Chiral Rabi model with a Stark term: bounds on ⟨b†b⟩

A doublet (σz = ±1, σ₊ = σ₋† = |↑⟩⟨↓|) couples to untruncated oscillators a and b. In units of a's quantum,
H = a†a + b†b + 2.5σz + 0.5σz a†a + 0.4(aσ₊ + a†σ₋) + 0.4(b†σ₊ + bσ₋).
Enclose ⟨b†b⟩ in the lowest of the states that H connects to |0,0,↓⟩ (no quanta in a, none in b).

Bounds are rounded outwards (lower ones down, upper ones up), and pivots are rounded down. Widths come from the printed numbers.

aσ₊ annihilates |0,0,↓⟩, and b†σ₊ and a†σ₋ alternately generate |0,0,↓⟩, |0,1,↑⟩, |1,1,↓⟩, |1,2,↑⟩, |2,2,↓⟩, …. In this chain d(n) = ⟨n|H|n⟩ and β(n) = ⟨n−1|H|n⟩², counting sites from 0.
|j,j,↓⟩: d(2j) = j + j − 2.5 − 0.5j = 1.5j − 2.5, β(2j) = 0.16j.
|j,j+1,↑⟩: d(2j+1) = j + (j+1) + 2.5 + 0.5j = 2.5j + 3.5, β(2j+1) = 0.16(j+1).
Thus d = −2.5, 3.5, −1, 6, 0.5, 8.5, 2, 11, … and β = 0, 0.16, 0.16, 0.32, 0.32, 0.48, 0.48, 0.64, ….

The lowest state is a trial state for H + εb†b, whose lowest level therefore obeys E(ε) ≤ E(0) + ε⟨b†b⟩. So E(0) is needed from above, and E(±ε) from below. The state ψ = (100, −7, 2) has Σψ² = 10053 and Σdψ² = −25000 + 171.5 − 4 = −24832.5, and the links subtract 2(700√0.16 + 14√0.16) ≥ 571.2, so ⟨H⟩ ≤ (−24832.5 − 571.2)/10053 ≤ −2.5269. Its own value of b†b, (49 + 4)/10053 ≈ 0.00527, is no bound.

For ε = 0.05, d(2j) = 1.55j − 2.5 and d(2j+1) = 2.55j + 3.55. For any weight q > 0, a link can lower the energy by at most qψ(n)² + (β/q)ψ(n−1)², by a completed square. So H ≥ diag R, with R(n) = d(n) − q(n) − β(n+1)/q(n+1) and q(0) = 0. The weights q(2j) = 1.25j and q(2j+1) = 1.25(j+1) give
R(2j) = 1.55j − 2.5 − 1.25j − 0.128 = 0.3j − 2.628,
R(2j+1) = 2.55j + 3.55 − 1.25(j+1) − 0.128 = 1.3j + 2.172.
Beyond site 3, R(n) ≥ R(4) = −2.028 ≥ x = −2.5269, so there the pivots of H − x, eliminated inwards by p(n) = d(n) − x − β(n+1)/p(n+1), are at least q(n). From q(4) = 2.5, rounding down:
p(3): 8.6269 − 0.32/2.5 → 8.4989
p(2): 1.5769 − 0.32/8.4989 → 1.5392
p(1): 6.0769 − 0.16/1.5392 → 5.9729
p(0): 0.0269 − 0.16/5.9729 → 0.0001
All are positive, so E(0.05) ≥ −2.5269.

For ε = −0.05, d(2j) = 1.45j − 2.5 and d(2j+1) = 2.45j + 3.45. The same q gives R(2j) = 0.2j − 2.628 and R(2j+1) = 1.2j + 2.072. Beyond site 3, R(n) ≥ R(4) = −2.228 ≥ x = −2.5274, and from q(4) = 2.5:
p(3): 8.4274 − 0.32/2.5 → 8.2994
p(2): 1.4774 − 0.32/8.2994 → 1.4388
p(1): 5.9774 − 0.16/1.4388 → 5.8661
p(0): 0.0274 − 0.16/5.8661 → 0.0001
So E(−0.05) ≥ −2.5274.

Hence ⟨b†b⟩ ≥ (−2.5269 + 2.5269)/0.05 = 0 (which is trivial) and ⟨b†b⟩ ≤ (−2.5269 + 2.5274)/0.05 = 0.01. With more digits in the energies, and ⟨b†b⟩ ≈ 0.00487 as the scale:
last site kept | ε | lower | upper | width/⟨b†b⟩
1 | ±0.1 | −0.002 | 0.011 | 2.7
1 | ±0.01 | −0.06 | 0.07 | 27
1 | ±0.001 | −0.57 | 0.58 | 236
3 | ±0.1 | 0.00476 | 0.00500 | 0.049
3 | ±0.01 | 0.004845 | 0.004905 | 0.012
3 | ±0.001 | 0.00468 | 0.00507 | 0.080
5 | ±0.1 | 0.00476 | 0.00499 | 0.047
5 | ±0.01 | 0.004863 | 0.004886 | 0.0047
5 | ±0.001 | 0.0048735 | 0.0048759 | 4.9e-4

The curvature −E″(0) ≈ 0.0022 adds about 0.0022|ε| to the width at small ε, while errors in the energies are divided by |ε|. From the row with last site 5 and ε = ±0.001, 0.0048735 ≤ ⟨b†b⟩ ≤ 0.0048759.